Which excitation classes a density-matrix bound needs: ClNS, (8e, 7o)

The model geometry is Cs, with these bond lengths in Å: N–S 1.55; N–Cl 1.79. Angle: Cl–N–S 117°. H is the Coulomb Hamiltonian of 8 electrons in the 7 natural orbitals of a ¹A′ CASSCF/cc-pVDZ solution, with 16 inner orbitals (13 a′, 3 a″) kept full. This finite model is defined by its integrals in double precision, and its lower bounds say nothing about the continuum.

Orbitals (Cs labels; main atomic weights):
1 (a′): nonbonding; N 2s 52%, S 3p 37%
2 (a′): σ(N–S); N 2p 56%, S 3p 38%
3 (a′): σ(N–Cl); N 2p 50%, Cl 3p 49%
4 (a″): π(N–S); S 3p 50%, N 2p 49%
5 (a″): π*(N–S); N 2p 49%, S 3p 48%
6 (a′): σ*(N–Cl); N 2p 42%, Cl 3p 42%
7 (a′): σ*(N–S); S 3p 45%, N 2p 28%

The determinant Φ with occupations |2222000⟩ lies at −911.3643 hartree. E is H's lowest singlet eigenvalue, in millihartree (mEh) from there, and −E will be called the correlation energy. If operators are sorted by whether each index is filled or empty in Φ, which classes tighten the lower bound?

Energy bounds are rounded outwards (lower ones down, upper ones up). The gaps and percentages that follow come from the printed numbers.

⟨H⟩ is linear in the one- and two-electron density matrices (the moments), so its minimum under conditions that every state obeys is a lower bound, here certified in interval arithmetic. The minimizing moments are called the optimum. With annihilators a, occupations n = a†a and their total N, ⟨B†B⟩ ≥ 0 for any linear combination B of monomials aa (D), a†a† (Q) or a†a (G). For aaa (T1) or a†aa (T2), the three-electron terms cancel in ⟨B†B + BB†⟩ ≥ 0. The moments are spin-invariant, and obey the sum rules ⟨X(N − 8)⟩ = ⟨XS_z⟩ = 0 for X = 1 or a†a.

Full CI (260 ¹A′ functions) gives a state Ψ with the leading weights |2222000⟩ 0.907, |2220200⟩ 0.035, |2202020⟩ 0.021, |2121101⟩ 0.013, |2022002⟩ 0.0049, |2211110⟩ 0.0041 and occupations 1.988, 1.969, 1.947, 1.904, 0.103, 0.059, 0.032. Ψ proves E ≤ −122.526 and is numerically exact, so a lower bound's gap to that is its own slack. DQG gives E ≥ −133.17 in 0.09 s, a gap of 10.644 mEh, or 8.7% of the correlation energy.

Write o for an annihilator on the filled orbitals 1, 2, 3 and 4, and v for one on the empty 5, 6 and 7. The column Φ has ⟨B†B⟩, or ⟨B†B + BB†⟩, in Φ for a monomial B on distinct spin orbitals. Moments are uncertified. Barring one class of monomials from the B of DQG gives:
class | monomials | Φ | E ≥ without it | factor on the gap
oo (D) | C(8,2) = 28 | 1 | −136.23 | ×1.29
ov (D) | 8×6 = 48 | 0 | −133.23 | ×1.01
vv (D) | C(6,2) = 15 | 0 | −136.23 | ×1.29
o†o† (Q) | C(8,2) = 28 | 0 | −144.1 | ×2.03
o†v† (Q) | 8×6 = 48 | 0 | −138.15 | ×1.47
v†v† (Q) | C(6,2) = 15 | 1 | −143.0 | ×1.92
o†o (G) | 8×8 = 64 | 0 | −153.5 | ×2.91
o†v (G) | 8×6 = 48 | 0 | −607 | ×45.5
v†o (G) | 6×8 = 48 | 1 | −602 | ×45.0
v†v (G) | 6×6 = 36 | 0 | −158.9 | ×3.42

Without oo, the optimum violates D, for example on orbitals 4 [π(N–S)], 5 [π*(N–S)] and 7 [σ*(N–S)]. Take B₁ = a₄↓a₄↑, B₂ = a₅↓a₅↑ and B₃ = a₇↓a₇↑.
rounded mean of | Ψ | optimum
B₁†B₁ = n₄↑n₄↓ | 0.942 | 0.941
B₂†B₂ = n₅↑n₅↓ | 0.041 | 0.049
B₃†B₃ = n₇↑n₇↓ | 0.007 | 0.007
B₁†B₂ = a†₄↑a†₄↓a₅↓a₅↑ | −0.187 | −0.201
B₁†B₃ = a†₄↑a†₄↓a₇↓a₇↑ | −0.016 | −0.050
B₂†B₃ = a†₅↑a†₅↓a₇↓a₇↑ | 0.005 | −0.003
For B = B₁ + 3B₂ + 3B₃, the last column gives ⟨B†B⟩ = 0.941 + 9×0.049 + 9×0.007 − 6×0.201 − 6×0.050 − 18×0.003 = −0.115, against 0.246 in Ψ.

Without o†o†, the optimum violates Q, for example on orbitals 1 [nonbonding], 4 [π(N–S)] and 5 [π*(N–S)]. Take B₁ = a†₅↑a†₅↓, B₂ = a†₄↑a†₄↓ and B₃ = a†₁↑a†₁↓.
rounded mean of | Ψ | optimum
B₁†B₁ = (1−n₅↑)(1−n₅↓) = 1 − n₅↑ − n₅↓ + n₅↑n₅↓ | 0.939 | 0.925
B₂†B₂ = (1−n₄↑)(1−n₄↓) = 1 − n₄↑ − n₄↓ + n₄↑n₄↓ | 0.038 | 0.036
B₃†B₃ = (1−n₁↑)(1−n₁↓) = 1 − n₁↑ − n₁↓ + n₁↑n₁↓ | 0.004 | 0.007
B₁†B₂ = a₅↓a₅↑a†₄↑a†₄↓ = a†₄↑a†₄↓a₅↓a₅↑ | −0.187 | −0.211
B₁†B₃ = a₅↓a₅↑a†₁↑a†₁↓ = a†₁↑a†₁↓a₅↓a₅↑ | −0.052 | −0.107
B₂†B₃ = a₄↓a₄↑a†₁↑a†₁↓ = a†₁↑a†₁↓a₄↓a₄↑ | 0.011 | −0.015
For B = B₁ + 2B₂ + 2B₃, the last column gives ⟨B†B⟩ = 0.925 + 4×0.036 + 4×0.007 − 4×0.211 − 4×0.107 − 8×0.015 = −0.295, against 0.239 in Ψ.

Without o†v, the optimum violates G, for example on orbitals 2 [σ(N–S)], 4 [π(N–S)], 5 [π*(N–S)] and 7 [σ*(N–S)]. Take B₁ = a†₅↑a₄↑, B₂ = a†₄↓a₅↓ and B₃ = a†₂↑a₇↑.
rounded mean of | Ψ | optimum
B₁†B₁ = n₄↑(1−n₅↑) = n₄↑ − n₄↑n₅↑ | 0.947 | 0.858
B₂†B₂ = (1−n₄↓)n₅↓ = n₅↓ − n₄↓n₅↓ | 0.047 | 0.135
B₃†B₃ = (1−n₂↑)n₇↑ = n₇↑ − n₂↑n₇↑ | 0.014 | 0.131
B₁†B₂ = a†₄↑a₅↑a†₄↓a₅↓ = a†₄↑a†₄↓a₅↓a₅↑ | −0.187 | −0.339
B₁†B₃ = a†₄↑a₅↑a†₂↑a₇↑ = −a†₂↑a†₄↑a₇↑a₅↑ | −0.046 | −0.336
B₂†B₃ = a†₅↓a₄↓a†₂↑a₇↑ = −a†₂↑a†₅↓a₇↑a₄↓ | 0.014 | −0.001
For B = B₁ + B₂ + B₃, the last column gives ⟨B†B⟩ = 0.858 + 0.135 + 0.131 − 2×0.339 − 2×0.336 − 2×0.001 = −0.228, against 0.570 in Ψ.

Now add one three-index class to DQG. An eigenvalue is the least value of a condition's mean square over B with coefficients of norm 1, here at the DQG optimum (– if above −10⁻⁵).
class | monomials | Φ | eigenvalue | E ≥ | gap closed
ooo (T1) | C(8,3) = 56 | 1 | – | −133.17 | 0%
oov (T1) | C(8,2)×6 = 168 | 0 | −0.0062 | −131.11 | 19%
ovv (T1) | 8×C(6,2) = 120 | 0 | −0.0048 | −132.12 | 9.9%
vvv (T1) | C(6,3) = 20 | 1 | – | −133.17 | 0%
o†oo (T2) | 8×C(8,2) = 224 | 0 | −0.0020 | −132.94 | 2.2%
o†ov (T2) | 8×8×6 = 384 | 0 | −0.0056 | −130.10 | 29%
o†vv (T2) | 8×C(6,2) = 120 | 1 | – | −133.17 | 0%
v†oo (T2) | 6×C(8,2) = 168 | 1 | – | −133.17 | 0%
v†ov (T2) | 6×8×6 = 288 | 0 | −0.0059 | −131.53 | 15%
v†vv (T2) | 6×C(6,2) = 90 | 0 | – | −133.17 | 0%

Within o†ov, the DQG optimum violates T2, for example on orbitals 3 [σ(N–Cl)], 4 [π(N–S)], 5 [π*(N–S)] and 6 [σ*(N–Cl)]. Take B₁ = a†₃↓a₆↑a₄↑ and B₂ = a†₃↓a₅↑a₃↑ (braces are anticommutators).
rounded mean of | Ψ | DQG
{B₁†, B₁} = (1−n₃↓)n₄↑n₆↑ + n₃↓(1−n₄↑)(1−n₆↑) = n₃↓ − n₃↓n₄↑ − n₃↓n₆↑ + n₄↑n₆↑ | 0.0652 | 0.0712
{B₂†, B₂} = n₃↑(1−n₃↓)n₅↑ + (1−n₃↑)n₃↓(1−n₅↑) | 0.0050 | 0.0031
{B₁†, B₂} = [(1−n₃↓) + n₃↓]a†₄↑a†₆↑a₅↑a₃↑ = a†₄↑a†₆↑a₅↑a₃↑ | 0.0153 | 0.0195
In the last column the cross term's size exceeds the Cauchy–Schwarz limit √(0.0712×0.0031) = 0.0149. For B = B₁ − 3B₂, ⟨B†B + BB†⟩ = 0.0712 + 9×0.0031 − 6×0.0195 = −0.0179, against 0.0184 in Ψ. Alone, this 2×2 block gives E ≥ −133.09, closing 0.8% of the gap.

Two classes in the same B also bring their cross terms. The best six of the 21 pairs within T1 or T2:
pair | their separate shares | E ≥ | gap closed
o†oo with v†ov | 2.2% and 15% | −127.91 | 49%
o†ov with v†vv | 29% and 0% | −128.34 | 45%
o†ov with v†oo | 29% and 0% | −128.53 | 44%
o†ov with v†ov | 29% and 15% | −128.62 | 43%
o†oo with o†ov | 2.2% and 29% | −129.45 | 35%
ooo with ovv | 0% and 9.9% | −129.96 | 30%

Across o†oo and v†ov, the DQG optimum violates T2, for example on orbitals 3 [σ(N–Cl)], 4 [π(N–S)], 5 [π*(N–S)] and 6 [σ*(N–Cl)]. Take B₁ = a†₄↓a₃↓a₃↑ and B₂ = a†₅↓a₆↓a₃↑.
rounded mean of | Ψ | DQG
{B₁†, B₁} = n₃↑n₃↓(1−n₄↓) + (1−n₃↑)(1−n₃↓)n₄↓ = n₄↓ + n₃↑n₃↓ − n₃↑n₄↓ − n₃↓n₄↓ | 0.0654 | 0.0702
{B₂†, B₂} = n₃↑(1−n₅↓)n₆↓ + (1−n₃↑)n₅↓(1−n₆↓) | 0.0072 | 0.0032
{B₁†, B₂} = [n₃↑ + (1−n₃↑)]a†₃↓a†₅↓a₆↓a₄↓ = a†₃↓a†₅↓a₆↓a₄↓ | 0.0153 | 0.0195
In the last column the cross term's size exceeds the Cauchy–Schwarz limit √(0.0702×0.0032) = 0.0150. For B = B₁ − 3B₂, ⟨B†B + BB†⟩ = 0.0702 + 9×0.0032 − 6×0.0195 = −0.0180, against 0.0384 in Ψ. Alone, this 2×2 block gives E ≥ −133.12, closing 0.5% of the gap.

Across o†ov and v†vv, the DQG optimum violates T2, for example on orbitals 3 [σ(N–Cl)], 4 [π(N–S)], 5 [π*(N–S)] and 6 [σ*(N–Cl)]. Take B₁ = a†₃↓a₆↑a₄↓ and B₂ = a†₆↓a₆↑a₅↓.
rounded mean of | Ψ | DQG
{B₁†, B₁} = (1−n₃↓)n₄↓n₆↑ + n₃↓(1−n₄↓)(1−n₆↑) = n₃↓ − n₃↓n₄↓ − n₃↓n₆↑ + n₄↓n₆↑ | 0.0657 | 0.0721
{B₂†, B₂} = n₅↓n₆↑(1−n₆↓) + (1−n₅↓)(1−n₆↑)n₆↓ | 0.0076 | 0.0032
{B₁†, B₂} = [n₆↑ + (1−n₆↑)]a†₄↓a†₆↓a₅↓a₃↓ = a†₄↓a†₆↓a₅↓a₃↓ | 0.0153 | 0.0195
In the last column the cross term's size exceeds the Cauchy–Schwarz limit √(0.0721×0.0032) = 0.0152. For B = B₁ − 3B₂, ⟨B†B + BB†⟩ = 0.0721 + 9×0.0032 − 6×0.0195 = −0.0161, against 0.0423 in Ψ. Alone, this 2×2 block gives E ≥ −133.13, closing 0.4% of the gap.

From the best pair, classes are added according to the eigenvalue that they expose at the last optimum.
added | eigenvalue | spin-adapted operators | E ≥ | gap over −E | DQG gap closed | seconds
o†oo, v†ov | −0.0098 | 196 | −127.91 | 4.4% | 49% | 0.3
o†ov | −0.0035 | 340 | −126.36 | 3.1% | 64% | 0.6
o†vv | −0.0019 | 388 | −124.517 | 1.6% | 81% | 0.8
v†oo | −0.0015 | 454 | −123.980 | 1.2% | 86% | 0.9
v†vv | −0.00082 | 490 | −123.157 | 0.51% | 94% | 1.1
ooo, oov, ovv, vvv | not calculated | 637 | −123.157 | 0.51% | 94% | 1.2

With 31% of the operators, o†oo and v†ov bring 53% of what all of T1 and T2 bring.